17 free fermions in a polyomino of 16 squares

· A B · ·
C D E F G
H I J K ·
L M N O P

A to P are unit squares. Spinless fermions fill the lowest 17 levels λₙ of the continuum −∇² in their union, which has hard walls. Bound each level and the total energy. How evenly do they spread?

Bounds are rounded outwards (lower ones down, upper ones up). Gaps and percentages come from the printed bounds.

With area 16, the Li–Yau bound on the sum is 2π×17²/16 ≥ 113.4. Cutting the region into rectangles, and freeing each side that isn't entirely wall, lowers every level. A rectangle's levels are π² times the sum of (half-waves/length)² along x and y:

piece | size | hard on | levels/π²
AB | 2×1 | left, right, top | (1/2)² + (1/2)² = 1/2; 1 + (1/2)² = 5/4; too high: (1/2)² + (3/2)² = 5/2
CDEFHIJKLMNO | 4×3 | left, bottom | (1/8)² + (1/6)² = 25/576; (3/8)² + (1/6)² = 97/576; (1/8)² + (1/2)² = 17/64; (3/8)² + (1/2)² = 25/64; (5/8)² + (1/6)² = 241/576; (5/8)² + (1/2)² = 41/64; (1/8)² + (5/6)² = 409/576; (7/8)² + (1/6)² = 457/576; (3/8)² + (5/6)² = 481/576; (7/8)² + (1/2)² = 65/64; (5/8)² + (5/6)² = 625/576; (9/8)² + (1/6)² = 745/576; (1/8)² + (7/6)² = 793/576; too high: (7/8)² + (5/6)² = 841/576
G, P | 1×1 | right, bottom, top | (1/2)² + 1 = 5/4; too high: (3/2)² + 1 = 13/4

Hard partitions raise every level:

piece | size | levels/π²
AB | 2×1 | (1/2)² + 1 = 5/4; 1 + 1 = 2; too high: (3/2)² + 1 = 13/4
CDEFHIJKLMNO | 4×3 | (1/4)² + (1/3)² = 25/144; (1/2)² + (1/3)² = 13/36; (1/4)² + (2/3)² = 73/144; (3/4)² + (1/3)² = 97/144; (1/2)² + (2/3)² = 25/36; (3/4)² + (2/3)² = 145/144; (1/4)² + 1 = 17/16; 1 + (1/3)² = 10/9; (1/2)² + 1 = 5/4; 1 + (2/3)² = 13/9; (3/4)² + 1 = 25/16; (5/4)² + (1/3)² = 241/144; (1/4)² + (4/3)² = 265/144; 1 + 1 = 2; too high: (5/4)² + (2/3)² = 289/144
G, P | 1×1 | 1 + 1 = 2; too high: 1 + 2² = 5

Crouzeix–Raviart levels μₙ on triangles of diameter at most h give 1/λₙ ≤ 1/μₙ + (0.1893h)² (Liu). This proves λ₂₁ ≥ 21.1, which lets the Lehmann–Goerisch method turn 20 piecewise polynomial Ritz functions into lower bounds. Level by level, there are four lower bounds and two upper ones:

n | ≥ cut | ≥ enclosing 5×4 box | ≥ Liu | ≥ Lehmann | ≤ Ritz | ≤ partitioned
1 | 0.42 | 1.01 | 1.45 | 1.46365 | 1.46366 | 1.72
2 | 1.66 | 2.19 | 3.39 | 3.41933 | 3.41935 | 3.57
3 | 2.62 | 2.86 | 3.72 | 3.75234 | 3.75235 | 5.01
4 | 3.85 | 4.04 | 6.13 | 6.18162 | 6.18164 | 6.65
5 | 4.12 | 4.16 | 6.27 | 6.33118 | 6.33120 | 6.86
6 | 4.93 | 5.94 | 6.78 | 6.83545 | 6.83546 | 9.94
7 | 6.32 | 6.02 | 9.11 | 9.22691 | 9.22695 | 10.49
8 | 7.00 | 6.93 | 9.97 | 10.09072 | 10.09078 | 10.97
9 | 7.83 | 7.13 | 10.47 | 10.60273 | 10.60279 | 12.34
10 | 8.24 | 8.78 | 10.84 | 10.95488 | 10.95493 | 12.34
11 | 10.02 | 9.10 | 12.14 | 12.30618 | 12.30623 | 14.26
12 | 10.70 | 10.26 | 13.03 | 13.20369 | 13.20377 | 15.43
13 | 12.33 | 10.48 | 14.27 | 14.46237 | 14.46246 | 16.52
14 | 12.33 | 11.44 | 15.12 | 15.35642 | 15.35660 | 18.17
15 | 12.33 | 11.86 | 15.68 | 15.92897 | 15.92913 | 19.74
16 | 12.76 | 12.33 | 16.47 | 16.70484 | 16.70551 | 19.74
17 | 13.58 | 13.42 | 16.76 | 17.00580 | 17.00631 | 19.74

Below, bracketing sums the cut and partitioned columns, and the finer Liu row and the last row sum theirs. The other rows are separate runs. Rows with a polynomial degree use Lehmann–Goerisch and Ritz, on meshes that are plain or graded towards the re-entrant corners. Liu's totals are compared with the last upper bound.

method | size | total ≥ | total ≤ | gap/upper | time
bracketing | 4 and 4 pieces | 131 | 204 | 36% | –
Liu, h = 0.50 | 364 edges | 146.6 | – | 16% | 40 ms
Liu, h = 0.13 | 6064 edges | 171.6 | – | 1.3% | 0.7 s
degree 2 | 109 functions | no bound, as Ritz value 20 is 23.44 | 182.9 | – | 8 ms
degree 3 | 259 functions | 171.6 | 174.7 | 1.8% | 30 ms
degree 3, graded | 667 functions | 172.8 | 174.3 | 0.86% | 50 ms
degree 5, graded | 3071 functions | 173.8270 | 173.8292 | 0.0013% | 0.3 s

A uniform gas would have 1.06 particles per unit area. The trial determinant has these densities, uncertified:

   · 0.86 0.86    ·    ·
0.82 1.39 1.40 1.05 0.68
1.08 1.49 1.50 1.10    ·
0.83 1.10 1.10 1.05 0.69